Ground-state bootstrap of a Fermi–Pasta–Ulam–Tsingou chain with fixed ends

On the whole of ℝ², with ħ = 1, H = ½(p_x² + p_y²) + V and
  V = −[x² + (y − x)² + y²] + 0.1[x⁴ + (y − x)⁴ + y⁴].
Bound the ground energy E₀ on both sides.

Bounds, including derived ones, are rounded outwards (lower ones down, upper ones up). Widths and growth factors come from the printed numbers, and keep two significant digits.

Expanded, V = 0.2x⁴ − 0.4x³y + 0.6x²y² − 0.4xy³ + 0.2y⁴ − 2x² + 2xy − 2y². The ground state is invariant under (x, y) → (−x, −y) and (x, y) → (y, x). The partial derivatives of V are
  V_x = 0.8x³ − 1.2x²y + 1.2xy² − 0.4y³ − 4x + 2y
  V_y = −0.4x³ + 1.2x²y − 1.2xy² + 0.8y³ + 2x − 4y
Stationarity, ⟨[H, O]⟩ = 0, gives
  O = xp_x: ⟨p_x²⟩ = 0.8⟨x⁴⟩ − 1.2⟨x³y⟩ + 1.2⟨x²y²⟩ − 0.4⟨xy³⟩ − 4⟨x²⟩ + 2⟨xy⟩
So E₀ = ⟨ε⟩, with ε = 0.6x⁴ − 1.2x³y + 1.8x²y² − 1.2xy³ + 0.6y⁴ − 4x² + 4xy − 4y².

Every state has ⟨O†O⟩ ≥ 0, and the ground state also has ⟨O†[H, O]⟩ ≥ 0, as O cannot lower its energy. For O = ∂_x + W, with a polynomial W, these are ⟨P⟩ ≥ 0 and ⟨N⟩ ≥ 0, where
  P = xV_x + W² − W_x, N = ½V_xx − 2WV_x + 0.5|∇W|², and likewise in the other variables.

From below:
  O = ∂_x + 0.2x − 0.1y: P₁ = 0.8x⁴ − 1.2x³y + 1.2x²y² − 0.4xy³ − 3.96x² + 1.96xy + 0.01y² − 0.2
  O = ∂_y − 0.1x + 0.2y: P₂ = −0.4x³y + 1.2x²y² − 1.2xy³ + 0.8y⁴ + 0.01x² + 1.96xy − 3.96y² − 0.2
  ε − 0.5P₁ − 0.5P₂ = 0.2x⁴ − 0.4x³y + 0.6x²y² − 0.4xy³ + 0.2y⁴ − 2.025x² + 2.04xy − 2.025y² + 0.2
This equals −5 + vᵀGv, where the positive pivots of G's Gaussian elimination show that it is a sum of squares:
  v = (y², xy, x², 1), G = [0.2, −0.2, 0.198, −1.0125; −0.2, 0.204, −0.2, 1.02; 0.198, −0.2, 0.2, −1.0125; −1.0125, 1.02, −1.0125, 5.2], pivots ≈ 0.20, 0.0040, 0.0030, 0.047
Hence E₀ ≥ −5.

From above:
  O = ∂_x + 0.8x: N₃ = −1.28x⁴ + 1.92x³y − 1.92x²y² + 0.64xy³ + 7.6x² − 4.4xy + 0.6y² − 1.68
  O = ∂_y + 0.8y: N₄ = 0.64x³y − 1.92x²y² + 1.92xy³ − 1.28y⁴ + 0.6x² − 4.4xy + 7.6y² − 1.68
  −ε − 0.5N₃ − 0.5N₄ = 0.04x⁴ − 0.08x³y + 0.12x²y² − 0.08xy³ + 0.04y⁴ − 0.1x² + 0.4xy − 0.1y² + 1.68
This equals 1.35 + vᵀGv:
  v = (y², xy, x², 1), G = [0.04, −0.04, −0.018, −0.05; −0.04, 0.156, −0.04, 0.2; −0.018, −0.04, 0.04, −0.05; −0.05, 0.2, −0.05, 0.33], pivots ≈ 0.040, 0.12, 0.0029, 0.071
Hence E₀ ≤ −1.35.

Give weight 1 to x and y and weight 2 to each momentum. Both conditions, for all O up to a total weight, and stationarity, for products of two such O, form a semidefinite program in the moments. Its least and greatest ⟨H⟩ bound E₀, and its duals are checked exactly. The width between the bounds is relative to the zero-point energy, E₀ − min V ≈ 1.21.

constraints | free moments | lower | upper | width | seconds
⟨V⟩ with position moments only | 5 | −5.0001 | none | — | 0.02
weight 2, without ⟨O†[H, O]⟩ ≥ 0 | 5 | −4.91 | none | — | 0.02
weight 2 (8 operators) | 5 | −4.91 | −2.27 | 2.2 | 0.05
weight 3 (16 operators) | 10 | −3.867 | −2.28 | 1.3 | 0.07
weight 4 (30 operators) | 16 | −3.7943 | −3.41 | 0.32 | 0.1
weight 5 (50 operators) | 25 | −3.78749 | −3.761 | 0.022 | 0.3
weight 6 (80 operators) | 35 | −3.787253 | −3.7800 | 0.0060 | 0.9
weight 7 (120 operators) | 49 | −3.78724193 | −3.7831 | 0.0034 | 2
weight 8 (175 operators) | 64 | −3.78724157 | −3.787218 | 1.9×10⁻⁵ | 10

Trial states give E₀ ≤ −3.67 (Hartree product) and E₀ ≤ −3.78724152 (60 oscillator states a variable). The bootstrap's upper bound passes the first at weight 5.

With constraints left out at weight 7, each bound's distance from the opposite end of the best interval, [−3.78724157, −3.78724152], grows by the factor in brackets:

restriction | lower | upper
momenta appear in no product | −3.97 (×4.5×10⁵) | −2.28 (×360)
no product of two momenta | −3.78779 (×1300) | −3.748 (×9.5)
no O above weight 2 mixes variables | −3.870 (×2.0×10⁵) | −3.19 (×140)
⟨O†O⟩ only without momenta | −3.7872434 (×4.6) | −3.7804 (×1.7)
⟨O†O⟩ only to weight 6 | −3.7872430 (×3.6) | −3.7804 (×1.7)

The same constraints bound other means. The further columns are uncertified.

mean of | certified at weight 7 | a loose optimum at weight 2, without ⟨O†[H, O]⟩ ≥ 0 | Hartree product state
x² | [3.884, 3.926] | 2.913 | 4.17
xy | [3.058, 3.129] | 0.78 | 3.71
x⁴ | [21.76, 22.06] | 13.77 | 23.35
p_x² | [0.615, 0.626] | 0.092 | 0.64

The loose optimum has ⟨x⁴⟩/⟨x²⟩² = 1.62, while the true ratio is in [1.411, 1.463]. The covariance of x and y is in [3.058, 3.129], so they are correlated. O = x + y − 0.02x³ − 0.05x²y − 0.05xy² − 0.02y³ has zero mean, ⟨O[H, O]⟩ ≤ 0.2017 and ⟨O²⟩ ≥ 6.8594, so E₁ − E₀ ≤ 0.030 (diagonalization gives 0.014).